Second-order bounds on the occupation of π₇ in methyl benzoate

Methyl benzoate, C₈H₈O₂, has the SMILES COC(=O)c1ccccc1, whose order numbers its heavy atoms. Its heavy atoms are held planar, with these (x, y, z) in Å and their images under x → −x: C1 (0, 0.46, −3.43), O2 (0, 0.64, −2.00), C3 (0, −0.50, −1.27), O4 (0, −1.61, −1.78), C5 (0, −0.24, 0.19), C6 (0, 1.06, 0.73), C7 (0, 1.24, 2.11), C8 (0, 0.13, 2.96), C9 (0, −1.16, 2.43), C10 (0, −1.35, 1.05), H on C1 (0.89, −0.10, −3.74), H on C1 (0, 1.46, −3.85). The other hydrogens lie on the outer bisectors, with C–H = 1.09 Å. π means odd in x. Ĥ is the Coulomb Hamiltonian of 8 of its 12 valence π electrons (64 electrons in all are frozen) in 8 orbitals: π₃² π₄² π₅² π₆² of Hartree–Fock (RHF) in 6-31G, and the lowest 4 of the 5 virtual π combinations closest to the STO-3G space. Its rounded integrals define a finite-basis problem, not the continuum one. Energies are in Eh, with totals counted from E(RHF) = −457.156 Eh. The Fock levels are π₃ −0.504, π₄ −0.457 (46% on O2), π₅ −0.349 (33% on C5), π₆ −0.346, π₇ 0.154 (23% on C3), π₈ 0.226, π₉ 0.297 (33% on C3) and π₁₀ 0.459 (20% on C5). Percentages are uncertified weights of orbitals on atoms and, below, of vectors in excitations i → a of the RHF determinant (only the largest are listed).

ψ is the lowest of 1764 ¹A′ states (in Cs), and A is the occupation of π₇, the number of electrons in that orbital. Operators are projected on these states. Enclose ⟨A⟩ in ψ with a width quadratic in the error of the trial states φ: configuration interaction truncated by excitation rank. A sharp floor under the second level may be used. Bounds are rounded outwards. Widths are taken from the printed bounds; other table entries, intermediate steps and diagnostics use unrounded values.

As exceptions, shares of the width and ratios quoted in the text come from the printed numbers. The bound s on the sine of φ's angle to ψ is rounded up.

The one-electron matrix of A has the rounded eigenvalues 0 (×7), 1. Filling the unrounded ones from either end with 4 pairs gives A₋ = 0 ≤ A ≤ A₊ = 2. The second ¹A′ level (43% π₆ → π₇), rounded down, is β = 0.162. A verified Cholesky factorization of Ĥ − β plus a rank-one term proves that only ψ lies below it (this step needs the whole matrix, and is not timed below). Let E and a be the means in φ, r = (Ĥ − E)φ, σ = ‖r‖ and f = (A − a)φ. By Temple and Eckart, the sine of φ's angle to ψ is at most s = σ/√(σ² + (β − E)²).

For x ⊥ φ, subtracting [Ĥ, |x⟩⟨φ| − |φ⟩⟨x|] from A leaves ⟨A⟩ unchanged since ψ is an eigenstate (the hypervirial theorem). In φ, the mean becomes a′ = a − 2⟨r, x⟩ and the spread ρ = ‖f − Kx‖, where K is Ĥ − E projected off φ. Splitting ψ along and across φ then puts ⟨A⟩ between a′ ∓ 2sρ + s²(A∓ − a′ ∓ 2σ‖x‖), and solving Kx ≈ f removes the term linear in s.

CISDTQ5 has E = −0.0722 and σ = 0.01163, so s = 0.01163/√(0.01163² + 0.2342²) ≈ 0.0496. It has a = 0.06397, ‖f‖ = 0.2953 and ⟨r, f⟩ = 0. On f, K has mean 0.67183 and root mean square 0.70849, so the best multiple is x = (0.67183/0.70849²) f = 1.34 f, with ρ = 0.2953×√(1 − (0.67183/0.70849)²) ≈ 0.0938. With x minimizing ρ among m vectors f, Kf, …:
m | ms | ρ | ‖x‖ | a′ | 2sρ | lower | upper
0 | – | 0.295 | 0 | 0.06397 | 0.0293 | 0.034 | 0.099
1 | 16 | 0.0938 | 0.395 | 0.06397 | 0.00930 | 0.054 | 0.079
2 | 45 | 0.0480 | 0.463 | 0.06432 | 0.00477 | 0.059 | 0.074
4 | 72 | 0.0144 | 0.501 | 0.06411 | 0.00143 | 0.0624 | 0.0704
8 | 100 | 0.00147 | 0.509 | 0.06414 | 0.000146 | 0.0638 | 0.0691
16 | 140 | 3.03×10⁻⁵ | 0.509 | 0.06414 | 3.00×10⁻⁶ | 0.0639 | 0.0690

At m = 8 the bounds are 0.06414 − 0.000146 − 0.00246×(0.064 + 0.012) and 0.06414 + 0.000146 + 0.00246×(1.936 + 0.012). The two terms in ρ are then 5.5% of the width, against 90% at m = 0. The last x is 42% π₅² → π₇², 17% π₅ π₆ → π₇ π₈ and 7.1% π₅² → π₇ π₉, and its largest contributions to a′ − a are 3.1×10⁻⁵ (π₃² π₅² π₆² → π₇² π₈² π₁₀²), 3.0×10⁻⁵ (π₄² π₅² π₆² → π₇² π₈² π₉²) and 2.2×10⁻⁵ (π₃ π₄² π₅² π₆ → π₇² π₈ π₉² π₁₀).

Diagonalization gives 0.064179, from which these errors are counted. Each row uses the first m within 15% of its best width, and the last column divides its width by 0.0642, the distance from RHF's 0 to the uncertified true 0.0642 (A₋ or A₊ marks a bound no better than that):
φ | dimension | σ | s | error of a | of the last a′ | width at m = 0 | m used | lower | upper | relative width
RHF | 1 | 0.238 | 0.828 | −0.064 | −0.064 | 1.4 | 0 | A₋ | 1.4 | 22
CISD | 153 | 0.0822 | 0.338 | −0.012 | −0.0040 | 0.46 | 4 | 0.03 | 0.30 | 4.2
CISDT | 569 | 0.0749 | 0.310 | −0.0095 | −0.0032 | 0.41 | 4 | 0.03 | 0.27 | 3.7
CISDTQ | 1195 | 0.0139 | 0.0594 | −0.00032 | −5.3×10⁻⁵ | 0.078 | 8 | 0.0636 | 0.0712 | 0.12
CISDTQ5 | 1611 | 0.0116 | 0.0496 | −0.00021 | −3.6×10⁻⁵ | 0.065 | 8 | 0.0638 | 0.0691 | 0.083
CISDTQ56 | 1747 | 0.000997 | 0.00426 | −1.3×10⁻⁶ | −1.3×10⁻⁷ | 0.0052 | 16 | 0.064177 | 0.064215 | 0.00059

For RHF the commutator gains less than 15%. From CISD to CISDTQ56, s falls 79-fold, the plain width 88-fold and the corrected one 7100-fold. The largest changes of occupation from RHF are π₅ −0.076, π₆ −0.078, π₇ +0.064, π₈ +0.076 and π₉ +0.036 (uncertified).